6 bosons with Coulomb and harmonic forces in 3D

In the 3D continuum (ħ = 1), 6 bosons have H = Σ pᵢ²/2 + Σ (−1/rᵢⱼ + rᵢⱼ²/10), with 15 pairs. Bound the lowest energy E at zero total momentum.

Final and intermediate bounds are rounded outwards (lower ones down, upper ones up), with their coefficients rounded in the safe direction. Gaps come from the printed numbers.

1. Hall and Post's identity. At zero total momentum Σ pᵢ² = Σ (pᵢ − pⱼ)²/6, so H is 1/3 of a sum over pairs of h = −∇² − 3/r + 0.3r².

2. A Coulomb envelope. Positive powers of r are convex in 1/r, so they lie above their tangents, and −∇² − g/r ≥ −g²/(2ℓ + 2)² at angular momentum ℓ.
Touching at r = 0.6, h ≥ −∇² + 0.324 − 3.1296/r ≥ 0.324 − 3.1296²/4 ≥ −2.125.
So E ≥ 5(−2.125) = −85/8 ≥ −10.63.

3. Local energies. If φu > 0 and Q = r(h − ε)(φu)/φ ≥ 0, then h ≥ ε at that angular momentum, by Barta's inequality. The polynomial u is the series solution of Q = 0, cut off and rounded down.
ε = −2.16, φ = exp(−1.6r − 0.13r²): Q = −ru″ − (2 − 3.2r − 0.52r²)u′ + (0.2 + 0.38r − 0.832r² + 0.2324r³)u.
Then u = 1 + 0.1r gives Q ≥ 0.72r − 0.742r² + 0.149r³ + 0.0232r⁴ ≥ r(r − 1.764)²(0.23084 + 0.0232r), term by term.
ε = −1.926, φ = exp(−1.8r − 0.13r²): Q = −ru″ − (2 − 3.6r − 0.52r²)u′ + (0.6 − 0.534r − 0.936r² + 0.2324r³)u.
Then u = 1 + 0.3r + 0.121r² gives Q ≥ 0.0036r² + 0.01282r³ − 0.04354r⁴ + 0.02812r⁵ ≥ r²(r − 0.86)²(0.00482 + 0.02812r), term by term.
The first polynomial gives E ≥ 5(−2.16) = −10.8, and the last E ≥ 5(−1.926) = −9.63.

4. A trial state. With all 6 in exp(−r²/2), the relative motion has the oscillator energy 15/2, half of it kinetic, and Σ⟨1/rᵢⱼ⟩ = 15·√(2/π) ≥ 11.968 and Σ⟨rᵢⱼ²⟩ = 15·3 = 45.

5. The upper bound. Stretching that state by t gives ⟨H⟩ ≤ 15/(4t²) − 11.968/t + 9t²/2. At t = 0.56, E ≤ −8.00.

Result: −9.63 ≤ E ≤ −8.00. Relative to the trial state's kinetic energy, (15/4)/0.56² ≈ 12.0, the gaps are 21.9% (Coulomb envelope), 23.3% (first polynomial) and 13.6% (last polynomial). The pair's numerical solution, which guided each ε, would give −9.59 (uncertified).

Second case. 6 bosons have H = Σ pᵢ²/2 + Σ (−1/rᵢⱼ + rᵢⱼ²/2), with 15 pairs.

1. Hall and Post's identity. At zero total momentum Σ pᵢ² = Σ (pᵢ − pⱼ)²/6, so H is 1/3 of a sum over pairs of h = −∇² − 3/r + 3r²/2.

2. A Coulomb envelope.
Touching at r = 0.6, h ≥ −∇² + 1.62 − 3.648/r ≥ 1.62 − 3.648²/4 ≥ −1.707.
So E ≥ 5(−1.707) ≥ −8.54.

3. Local energies.
ε = −1.22, φ = exp(−1.6r − 0.3r²): Q = −ru″ − (2 − 3.2r − 1.2r²)u′ + (0.2 + 0.46r − 1.92r² + 1.14r³)u.
Then u = 1 + 0.1r gives Q ≥ 0.8r − 1.76r² + 0.948r³ + 0.114r⁴ ≥ r(r − 0.8100)²(1.1326 + 0.114r), term by term.
ε = −1.10, φ = exp(−2.1r − 0.3r²): Q = −ru″ − (2 − 4.2r − 1.2r²)u′ + (1.2 − 1.51r − 2.52r² + 1.14r³)u.
Then u = 1 + 0.6r + 0.288r² gives Q ≥ 0.002r + 0.0588r² − 0.1157r³ − 0.04176r⁴ + 0.3283r⁵ ≥ r²(r − 0.39)²(0.214 + 0.3283r), term by term.
ε = −1.030, φ = exp(−2.5r − 0.3r²): Q = −ru″ − (2 − 5r − 1.2r²)u′ + (2 − 3.42r − 3r² + 1.14r³)u.
Then u = 1 + r + 0.5966r² + 0.1616r³ gives Q ≥ 0.0004r + 0.27866r³ − 0.62072r⁴ + 0.19532r⁵ + 0.18422r⁶ ≥ r³(r − 0.764)²(0.4768 + 0.18422r), term by term.
The first polynomial gives E ≥ 5(−1.22) = −6.1, and the last E ≥ 5(−1.030) = −5.15.

4. A trial state. As in the last case.

5. The upper bound. Stretching that state by t gives ⟨H⟩ ≤ 15/(4t²) − 11.968/t + 45t²/2. At t = 0.46, E ≤ −3.53.

Result: −5.15 ≤ E ≤ −3.53. Relative to the trial state's kinetic energy, (15/4)/0.46² ≈ 17.7, the gaps are 28.3% (Coulomb envelope), 14.5% (first polynomial) and 9.2% (last polynomial). The pair's numerical solution would give −5.01 (uncertified).